The least central charge that holds a charge −1/3 of mass 6 beside an electron, in an S state

In continuous space, with ħ = 1, take particle 1 of mass 1 and charge −1, particle 2 of mass 6 and charge −1/3, and a fixed centre of charge Z:
H = p₁²/2 + p₂²/12 − Z/r₁ − Z/(3r₂) + 1/(3r₁₂),
with r₁ and r₂ measured from the centre. The sector with L = 0 and even parity has a level below the 1s energy of particle 1 and the centre exactly when Z exceeds a critical value Z*. Enclose Z*.

Bounds are rounded outwards (lower ones down, upper ones up). Gaps come from the printed numbers, as does the percentage, which is rounded down.

Scaling. In the Bohr units of particle 1 and the centre, with λ = 1/Z, binding means that M(λ) = p₁²/2 + (1/6)p₂²/2 − 1/r₁ − 1/(3r₂) + λ/(3r₁₂) + ½ has a negative level. M rises with λ, so one trial function bounds λ* = 1/Z* from below. An upper bound needs a proof that M ≥ 0.

Counting levels. With Π the projector on particle 1's 1s state, Cauchy–Schwarz gives 1/r₁₂ ≥ Π/d(r₂), where d(r) = r + 1/r − (1/r + ½)exp(−2r) is the mean of r₁₂ in that state. Outside Π, M is then at least ½ − ⅛ − 1/3 = 1/24. So M has no more negative levels than p²/12 + v in the s wave, with v = (1/3)(λ/d − 1/r). At λ = 1, v is −0.46, −0.15, −0.032, −0.0049, −6.4e-4 and −8.1e-5 at r = 0.5, 1, 2, 4, 8 and 16. By Sturm's theorem, the nodes of the zero-energy solution in a step potential below v bound the number of levels:
λ | nodes at r | levels, at most
1 | 1.2 | 1
1.02 | 1.2 | 1
1.725 | none | 0
The projection alone thus gives λ* ≤ 1.725.

Temple's bound for a coupling. M = M(1) has at most one negative direction, so any ψ with ⟨M⟩ < 0 gives M ≥ −|Mψ⟩⟨Mψ|/|⟨M⟩|. Cauchy–Schwarz bounds |Mψ⟩⟨Mψ| by K × 1/(3r₁₂), with K = ⟨Mψ|3r₁₂|Mψ⟩. Hence λ* ≤ 1 + K/|⟨M⟩|, while any ψ gives λ* ≥ 1 − ⟨M⟩/⟨1/(3r₁₂)⟩. The two sides are optimized separately and evaluated in interval arithmetic, among
ψ = P(Ω) exp(−r₁ − 1.8r₂) + P(Ω − 1) exp(−1.2r₁ − 4.5r₂),
where each P(n) is any polynomial of degree n in r₁, r₂, r₁₂ (absent for n < 0).
Ω | terms | λ* ≥ | λ* ≤ | gap/(λ* − 1) | seconds
0 | 1 | 1.25 | 3.71 | 4.9 | 0.01
1 | 5 | 1.45 | 1.82 | 0.74 | 0.01
2 | 14 | 1.494 | 1.540 | 0.092 | 0.02
3 | 30 | 1.498 | 1.509 | 0.022 | 0.06
4 | 55 | 1.49895 | 1.49978 | 0.0017 | 0.2
5 | 91 | 1.49900 | 1.49931 | 6.2e-4 | 0.6
6 | 140 | 1.499020 | 1.499067 | 9.4e-5 | 2
7 | 204 | 1.499022 | 1.499052 | 6.0e-5 | 4
8 | 285 | 1.499022 | 1.499036 | 2.8e-5 | 8
9 | 385 | 1.4990230 | 1.4990304 | 1.5e-5 | 20
At Ω = 3, for example, the upper bound's function has ⟨M⟩ ≈ −0.08798 and K ≈ 0.04478. Gaps are divided by λ* − 1 ≈ 0.499. The best bounds give 0.6670978 ≤ Z* ≤ 0.6671012.

What mattered at Ω = 7:
restriction | terms | λ* ≥ | λ* ≤ | gap/(λ* − 1)
no r₁₂ in P | 64 | 1.45 | 1.92 | 0.94
only even powers of r₁₂ | 120 | 1.497 | 1.562 | 0.13
P linear in r₁₂ | 113 | 1.4988 | 1.5018 | 0.0060
without exp(−1.2r₁ − 4.5r₂) | 120 | 1.499016 | 1.499085 | 1.4e-4

What follows. Binding survives a net Coulomb repulsion at long range, down to a central charge at least 33.28% below 1. In the last four rungs the best trial function at its threshold has ⟨r₁₂⟩ = 2.66, 2.66, 2.66 and 2.66 (uncertified), and in the last ⟨1/r₁₂⟩ = 0.520. For Z between Z* and 1, and at 1 itself, the sector has exactly one bound level.